Ising model on the square-kagome lattice, with J₁, J₂, J₃, J₄ and J₇

The infinite square-kagome lattice has sites (−1,−1), (1,−1), (−1,1), (1,1) of type A and (3,0), (0,3) of type B, repeated with periods (6,0) and (0,6), with metric R² = x² + y². Each site has a spin σ = ±1, and H = Σ J σᵢσⱼ, counting each pair once, with couplings labelled by symmetry class.

class | R² | example | pairs per site
1 | 4 | (−1,1) to (1,1), A–A | 2/3
2 | 5 | (1,1) to (3,0), A–B | 4/3
3 | 8 | (−1,−1) to (1,1), A–A | 1/3
4 | 16 | (1,1) to (5,1), A–A | 2/3
7 | 20 | (1,−1) to (5,1), A–A | 2/3

Bound the ground-state energy per site, E₀, for (J₁, J₂, J₃, J₄, J₇) = (8, 7, 3, 1, 2), (3, −2, 2, 1, 1), (10, 10, 4, 1, −2), (6, −4, 2, −5, −3) and (4, 2, 3, −2, −1).

With spatial averages C = ⟨σᵢσⱼ⟩, the energy per site is E = (2/3)J₁C₁ + (4/3)J₂C₂ + (1/3)J₃C₃ + (2/3)J₄C₄ + (2/3)J₇C₇. An inequality that holds in every state of a small cluster can be averaged over all the cluster's symmetry images. That makes it a linear constraint on these moments in any configuration, periodic or not. Below, a, b, c, … are the values on a cluster's sites, in order, and brackets give the classes of their pairs. Each step adds a constraint that the last optimum violates, and minimizes E again. The steps were picked from a wider search, with the final certificate known.

For (8, 7, 3, 1, 2), E = (16/3)C₁ + (28/3)C₂ + C₃ + (2/3)C₄ + (4/3)C₇. Term by term, E ≥ −53/3 at the moments (C₁, C₂, C₃, C₄, C₇) = (−1, −1, −1, −1, −1).
On the triangle a (1,−1), b (3,0), c (1,1) [ac in class 1; ab, bc in 2], ⟨(a+b+c)²⟩ = 3 + 2C₁ + 4C₂ ≥ 1, as the sum is odd, so L₁ = 1 + C₁ + 2C₂ ≥ 0. It was −2 at the last optimum; now linear programming gives E ≥ −25/3 at (−1, 0, −1, −1, −1).
On the right triangle a (1,−1), b (1,1), c (5,1) [ab in 1; bc in 4; ac in 7], (a+b+c)² ≥ 1 gives L₂ = 1 + C₁ + C₄ + C₇ ≥ 0. It was −2; now E ≥ −7 at (−1, 0, −1, 1, −1).
On (1,−1), (−1,1), (1,1) [ac, bc in 1; ab in 3], (a+b+c)² ≥ 1 gives L₃ = 1 + 2C₁ + C₃ ≥ 0. It was −2, but (0, −1/2, −1, 0, −1) still reaches −7.
On (1,−1), (3,0), (5,1) [ab, bc in 2; ac in 7], (a+b+c)² ≥ 1 gives L₄ = 1 + 2C₂ + C₇ ≥ 0. It was −1; now E ≥ −19/3 at (0, −1/2, −1, −1, 0).
On (3,0), (1,1), (5,1) [ab, ac in 2; bc in 4], (a+b+c)² ≥ 1 gives L₅ = 1 + 2C₂ + C₄ ≥ 0. It was −1; now E ≥ −53/9 at (−1/3, −1/3, −1/3, −1/3, −1/3).
On a (1,−1), b (5,−1), c (3,0), d (1,1), e (5,1) [ad, be in 1; ac, bc, cd, ce in 2; ab, de in 4; ae, bd in 7], ⟨(a+b+c+d+e)²⟩ = 5 + 4C₁ + 8C₂ + 4C₄ + 4C₇ ≥ 1, so L₆ = 1 + C₁ + 2C₂ + C₄ + C₇ ≥ 0. It was −2/3; now E ≥ −17/3 at (0, −1/2, −1, 0, 0).
The certificate is E + 17/3 = (10/3)L₁ + (2/3)L₃ + (2/3)L₄ + (2/3)L₆ + (1/3)(1 + C₃), in which no term is negative. From above, a search of periodic cells suggests σ = −1 only at (−1,−1), (1,−1), (−3,0), (5,1), (0,3), (−1,5), with periods (6,6), (6,−6) (12-site cell). Per cell 4 of 8, 12 of 16, 4 of 4, 4 of 8 and 4 of 8 pairs are antiparallel, which matches the optimum, so E₀ = −17/3.
Relative to the ordering energy (a uniformly random configuration’s energy minus this one’s), 17/3, the gap went 212%, 47%, 24%, 24%, 12%, 3.9%, 0, and dropping one constraint reopens it to 106% (L₁), 24% (L₃), 12% (L₄) or 3.9% (L₆). For general couplings the multipliers are (2J₂ − 2J₇)/3 on L₁, (J₁ − J₂ − J₄ + J₇)/3 on L₃, (2J₇ − 2J₄)/3 on L₄, 2J₄/3 on L₆ and (J₂ + J₃ + J₄ − J₁ − J₇)/3 on (1 + C₃). Varying J₄ alone, the proof holds for 0 ≤ J₄ ≤ 2. Below 0 the structure is beaten by σ = −1 only where x + y ≡ 0 mod 4 (12-site cell), with moments (−1, 0, 1, 1, −1).

For (3, −2, 2, 1, 1), E = 2C₁ − (8/3)C₂ + (2/3)C₃ + (2/3)C₄ + (2/3)C₇. With L₁ to L₆, E ≥ −4 at (−1, 1, 1, −1, 1).
On the sites of L₁, (a−b+c)² ≥ 1 gives L₇ = 1 + C₁ − 2C₂ ≥ 0. It was −2; now E ≥ −8/3 at (0, 1/2, −1, −1, 0).
On the sites of L₅, (b+c−a)² ≥ 1 gives L₈ = 1 − 2C₂ + C₄ ≥ 0. It was −1, but (0, 1/2, −1, 0, −1) still reaches −8/3.
On the sites of L₄, (a−b+c)² ≥ 1 gives L₉ = 1 − 2C₂ + C₇ ≥ 0. It was −1; now E ≥ −20/9 at (−1/3, 1/3, −1/3, −1/3, −1/3).
On the sites of L₆, ⟨(a+b−c+d+e)²⟩ = 5 + 4C₁ − 8C₂ + 4C₄ + 4C₇ ≥ 1, so L₁₀ = 1 + C₁ − 2C₂ + C₄ + C₇ ≥ 0. It was −2/3; now E ≥ −2 at (0, 1/2, −1, 0, 0).
The certificate is E + 2 = (1/3)L₃ + (2/3)L₇ + (2/3)L₁₀ + (1/3)(1 + C₃). Take σ = −1 only at (0,−3), (−1,−1), (1,−1), (3,0), (5,1), (−1,5), with periods (6,6), (6,−6) (12-site cell). Per cell 4 of 8, 4 of 16, 4 of 4, 4 of 8 and 4 of 8 pairs are antiparallel, which matches the optimum, so E₀ = −2.
Relative to the ordering energy, 2, the gap went 100%, 33%, 33%, 11%, 0, and dropping one constraint reopens it to 33% (L₃), 33% (L₇) or 11% (L₁₀). The simpler choice of σ = +1 only where x − y ≡ 1, 2 mod 3 (6-site cell) has moments (−1, 0, 1, −1, 1), so the certificate's nonzero term is 1 + C₃ = 2, and it lies (1/3)·2 = 2/3 above the lower bound.

For (10, 10, 4, 1, −2), E = (20/3)C₁ + (40/3)C₂ + (4/3)C₃ + (2/3)C₄ − (4/3)C₇. With L₁ to L₁₀, E ≥ −28/3 at (0, −1/2, −1, 0, 1).
The certificate is E + 28/3 = 6L₁ + (1/3)L₃ + (2/3)L₅ + (1 + C₃) + (4/3)(1 − C₇). Take σ = −1 only at (1,−1), (−3,0), (1,1), (5,1), (−1,5), with periods (6,6), (6,−6) (12-site cell). Per cell 4 of 8, 12 of 16, 4 of 4, 4 of 8 and 0 of 8 pairs are antiparallel, which matches the optimum, so E₀ = −28/3.
Relative to the ordering energy, 28/3, dropping one constraint reopens the gap to 107% (L₁), 7.1% (L₃) or 7.1% (L₅). In this structure (0,9) and (0,3) and their periodic copies can each change at no cost, and no two share a term, so the residual entropy is at least (1/6) ln 2 per site.

For (6, −4, 2, −5, −3), E = 4C₁ − (16/3)C₂ + (2/3)C₃ − (10/3)C₄ − 2C₇. With L₁ to L₁₀, E ≥ −26/3 at (−1, 0, 1, 1, 1).
On the sites of L₂, (a+b−c)² ≥ 1 gives L₁₁ = 1 + C₁ − C₄ − C₇ ≥ 0. It was −2; now E ≥ −22/3 at (1, 1, −1, 1, 1).
On the sites of L₃, (a+b−c)² ≥ 1 gives L₁₂ = 1 − 2C₁ + C₃ ≥ 0. It was −2; now E ≥ −20/3 at (0, 1/2, −1, 1, 0).
The certificate is E + 20/3 = (8/3)L₇ + 2L₁₁ + (1/3)L₁₂ + (1/3)(1 + C₃) + (4/3)(1 − C₄). Take σ = −1 only where 2x + y ≡ 0, 3 mod 4 (12-site cell). Per cell 4 of 8, 4 of 16, 4 of 4, 0 of 8 and 4 of 8 pairs are antiparallel, which matches the optimum, so E₀ = −20/3.
Relative to the ordering energy, 20/3, the gap went 30%, 10%, 0, and dropping one constraint reopens it to 10% (L₇), 30% (L₁₁) or 10% (L₁₂). As C₁ = −(1/2)L₁₂ + (1/2)(1 + C₃), any configuration within ε of E₀ has −(3/2)ε ≤ C₁ ≤ (3/2)ε.

For (4, 2, 3, −2, −1), E = (8/3)C₁ + (8/3)C₂ + C₃ − (4/3)C₄ − (2/3)C₇. With L₁ to L₁₂, E ≥ −11/3 at (0, −1/2, −1, 1, 0).
The certificate is E + 11/3 = (4/3)L₁ + (1/3)L₃ + (2/3)L₁₁ + (2/3)(1 + C₃) + (2/3)(1 − C₄). Take σ = −1 only where y ≡ 0, 3 mod 4 (12-site cell). Per cell 4 of 8, 12 of 16, 4 of 4, 0 of 8 and 4 of 8 pairs are antiparallel, which matches the optimum, so E₀ = −11/3.
Relative to the ordering energy, 11/3, dropping one constraint reopens the gap to 9.1% (L₁), 18% (L₃) or 18% (L₁₁). In this structure (3,6) and (3,0) and their periodic copies can each change at no cost, and no two share a term, so the residual entropy is at least (1/6) ln 2 per site.

The searches whose results were kept took 0.3 s.